Sums of squares for a spin-½ chain with XYY, YY and Z terms

Each site n ∈ ℤ has a spin ½, with Pauli matrices Xₙ, Yₙ, Zₙ, and

H = Σₙ [−XₙYₙ₊₁Yₙ₊₂ − 0.5 YₙYₙ₊₁ − Zₙ].

Bound the ground-state energy per site, e, by writing H as a constant plus squares.

Bounds are rounded outwards (lower ones down, upper ones up). Gaps come from the printed numbers.

Term by term, e ≥ −2.5. Anticommuting terms do better, with a term shared among its translates where that helps: (−0.5X₁Y₂Y₃ − 0.5Y₁Y₂ − 0.5X₂Y₃Y₄ − Z₂)² = 1.75, so e ≥ −√1.75 ≥ −1.323.

A square A†A has a nonnegative mean, and a Pauli string's lies in [−1, 1]. Write ≃ for equality once summed over translates.
A = 10 − iY₂ + iY₃ − 8Z₃ − 4Y₂Y₃ − 2X₁Y₂Y₃ − 3X₂Y₃Y₄ − 3X₃Y₄Y₅ has A†A = 204 + 16X₁ − 16X₃ − 160Z₃ − 82Y₂Y₃ − 40X₁Y₂Y₃ − 60X₂Y₃Y₄ − 6Z₂Y₃Y₄ − 60X₃Y₄Y₅ + 6Z₃Y₄Y₅ ≃ 204 − 160Z₁ − 82Y₁Y₂ − 160X₁Y₂Y₃.
The summand of H is then ≃ 0.00625 A†A − 1.275 + 0.0125 Y₁Y₂, so e ≥ −1.275 − 0.0125 = −1.2875.

Matrix-product states of bond dimension χ give e ≤ −1.184 (χ = 2), −1.2207 (χ = 4) and −1.2209 (χ = 8 to 32). The best product state found has −1.0409, which puts the correlation energy at about 0.1800. Gaps to −1.2209 below are fractions of that.

A semidefinite program finds the best squares built from all strings, of limited length, in a window of sites, with leftover terms of H bounded by their size:

most factors | most sites spanned | window | strings | e ≥ | gap | time
1 | 1 | 4 | 13 | −2.071 | 472% | 0.02 s
1 | 1 | 12 | 37 | −2.066 | 470% | 0.03 s
2 | 2 | 4 | 40 | −1.273 | 29% | 0.03 s
2 | 2 | 10 | 112 | −1.248 | 15% | 0.4 s
2 | 3 | 6 | 100 | −1.2309 | 5.6% | 0.3 s
3 | 3 | 4 | 112 | −1.253 | 18% | 0.2 s
3 | 3 | 6 | 208 | −1.2263 | 3.0% | 2 s
2 | 3 | 10 | 184 | −1.2273 | 3.6% | 3 s

So −1.2263 ≤ e ≤ −1.2209. The lower bound comes from the row (3, 3, 6), by a separate certificate that is not printed. The row (2, 3, 6) falls from −1.2309 to −1.238 when the squares may not use XₙYₙ₊₁ anywhere, −1.238 without Yₙ, −1.237 without Xₙ, −1.236 without XₙYₙ₊₂, −1.236 without YₙYₙ₊₁, −1.233 without XₙXₙ₊₁, −1.233 without YₙXₙ₊₁ and −1.233 without ZₙYₙ₊₁. Other strings, which it uses no more than these, were not tested.

uncertified mean | best row's optimum | trial state
XₙYₙ₊₁Yₙ₊₂ | 0.295 | 0.282
YₙYₙ₊₁ | 0.291 | 0.288
Zₙ | 0.786 | 0.795